Band minimum with Rashba spin–orbit coupling and a Zeeman term, in a rectangular lattice with plane group p2gg

A spin-½ particle in the infinite plane has H = p² + 1.5 p₁σy − 1.5 p₂σx + 0.4 σz + V, where p₁ and p₂ are the components of −i∇ along ∇x and across it (on the side of ∇y), and

V = 0.8 C₁ − 0.6 C₂
C₁ = sin x sin 2y
C₂ = sin 2x sin y

The coordinates are the phases bᵢ·r of the cell's reciprocal basis, so ∇² = ∂x² + 0.5∂y², with energies in units of ħ²b₁²/2m. Reciprocal vectors G = (h, j) have integer entries, and |G|² = h² + 0.5j². Bound its least energy E₁ over all Bloch vectors.

Bounds are rounded outwards (lower ones down, upper ones up), and squared distances are rounded up. Percentages come from the printed numbers.

Term by term V ≥ −(0.8×1 + 0.6×1) = −1.4, and subdividing the cell proves V ≥ v = −1.09. First bound E₀, the least energy of p² + V, whose eigenfunction is positive and so fully symmetric.

function | t = p² | mean square
f₁ = 1 | 0 | 1
f₂ = cos x cos y | 1.5 | 1/4
f₃ = sin x sin 2y | 3 | 1/4
f₄ = cos 2x | 4 | 1/2
f₅ = sin 2x sin y | 4.5 | 1/4
f₆ = cos x cos 3y | 5.5 | 1/4
f₇ = cos 4y | 8 | 1/2
f₈ = cos 3x cos y | 9.5 | 1/4
f₉ = cos 2x cos 4y | 12 | 1/4
f₁₀ = cos 3x cos 3y | 13.5 | 1/4

C₁f₁ = f₃
C₂f₁ = f₅
Vf₁ = 0.8 f₃ − 0.6 f₅
C₁f₃ = (1/4) f₁ − (1/4) f₄ − (1/4) f₇ + (1/4) f₉
C₂f₃ = (1/4) f₂ − (1/4) f₆ − (1/4) f₈ + (1/4) f₁₀
Vf₃ = 0.2 f₁ − 0.15 f₂ − 0.2 f₄ + 0.15 f₆ − 0.2 f₇ + 0.15 f₈ + 0.2 f₉ − 0.15 f₁₀

Orthogonal to f₁ and f₃, p² + V ≥ t + v ≥ 1.5 − 1.09 = 0.41. So E = −0.08 is a lower bound if the Schur complement of p² + V − E on f₁ and f₃ is nonnegative. Each other function lowers that by at most the product of its couplings over t + v − E, which leaves [[a, b], [b, c]], with
a = 0.08 − 0.09/3.49 ≥ 0.0542
c = 0.77 − 0.005625/0.49 − 0.02/2.99 − 0.005625/4.49 − 0.02/6.99 − 0.005625/8.49 − 0.01/10.99 − 0.005625/12.49 ≥ 0.7456
b = 0.2
As a > 0 and ac ≥ b², E₀ ≥ −0.08. From above, f₁ + u f₃ has energy (0.4 u + 0.75 u²)/(1 + 0.25 u²), and u = −0.26 gives E₀ ≤ −0.052. More functions give −0.0736 ≤ E₀ ≤ −0.0735.

Without V the least energy is min [p² − √(2.25 p² + 0.16)] = −2281/3600, so E₁ ≥ −1.724. Multiplying the minimizing spinor plane wave by that eigenfunction gives E₁ ≤ E₀ − 2281/3600 ≤ −0.707. Completing squares, H = (p₁ + 0.75σy)² + (p₂ − 0.75σx)² − 1.125 + 0.4σz + V. A gauge field, even a matrix one, can't bring the kinetic energy below that of the spinor's modulus, so this diamagnetic inequality gives E₁ ≥ E₀ − 1.125 − 0.4 ≥ −1.599. Or give a share s of p² to the spin terms and the rest to V, and add the two parts' least energies. These rows include the best of s = 0.1, 0.2, …, 0.9:

s | spin part ≥ | lattice part ≥ | E₁ ≥
0.5 | −1.161 | −0.148 | −1.309
0.7 | −0.854 | −0.241 | −1.095
0.9 | −0.689 | −0.520 | −1.209

V's symmetries, with the spin turned to match and time reversed for each reflection, leave 1/4 of the zone, a quadrilateral with corners Γ = (0, 0), Y = (0, 1/2), X = (1/2, 0) and S = (1/2, 1/2). Keep 214 spinor waves, and use H ≥ p² − 1.5 |p| − 1.49 on the rest, with |p| ≥ |G| − max |k|, in a Schur complement at energy 0.4, to get a lower matrix. Cut the domain into cells, and let μ be the lower matrix's least eigenvalue at k, which is at most the lowest band there. For any point c, μ − |k − c|² is concave in k, so its least value at the corners bounds the whole cell. With rounded entries, eight triangles give E₁ ≥ −0.810:

corners | μ there | c | squared distance to c | least difference
Γ, (0, 1/4), (1/4, 1/4) | −0.786, −0.784, −0.783 | (0.12, 0.12) | 0.022, 0.023, 0.026 | −0.809
Γ, (1/4, 0), (1/4, 1/4) | −0.786, −0.785, −0.783 | (0.12, 0.12) | 0.022, 0.025, 0.026 | −0.810
(0, 1/4), Y, (1/4, 1/4) | −0.784, −0.767, −0.783 | (0.12, 0.31) | 0.017, 0.033, 0.019 | −0.802
(1/4, 0), X, (1/4, 1/4) | −0.785, −0.775, −0.783 | (0.36, 0.12) | 0.020, 0.027, 0.021 | −0.805
(1/4, 1/4), Y, (1/4, 1/2) | −0.783, −0.767, −0.776 | (0.15, 0.35) | 0.015, 0.034, 0.022 | −0.801
(1/4, 1/4), (1/4, 1/2), S | −0.783, −0.776, −0.765 | (0.35, 0.35) | 0.015, 0.022, 0.034 | −0.799
(1/4, 1/4), X, (1/2, 1/4) | −0.783, −0.775, −0.772 | (0.36, 0.14) | 0.019, 0.030, 0.026 | −0.805
(1/4, 1/4), (1/2, 1/4), S | −0.783, −0.772, −0.765 | (0.35, 0.35) | 0.015, 0.028, 0.034 | −0.800

Ritz's value at (0, 1/8), found by the bisection below, gives E₁ ≤ −0.786791. The slack is the distance to the best upper bound, as a share of E₀ − E₁ ≈ 0.713. Now bisect the worst cell repeatedly, each half keeping its parent's bound if that is better. Here the corner values and distances aren't rounded.

method | E₁ ≥ | slack | time
diamagnetic | −1.599 | 114% | –
sharing, s = 0.7 | −1.095 | 43% | –
two triangles | −0.870 | 12% | 82 ms
eight triangles | −0.808 | 3.0% | 0.5 s
30 triangles | −0.7910 | 0.59% | 1.9 s
120 triangles | −0.786885 | 0.013% | 8.0 s

So −0.786885 ≤ E₁ ≤ −0.786791. At Γ the band is at least −0.7857, so the minimum isn't there. The spin terms gain between 1.12 and 1.13 times what they do without V. At other couplings:

spin–orbit terms times | E₀ − E₁ | without V | a near-best k
0.5 | [0.411, 0.412] | 0.400 | (0, 0)
1 | [0.713, 0.714] | 0.634 | (0, 0.13)
1.5 | [1.497, 1.499] | 1.297 | (0, 0.25)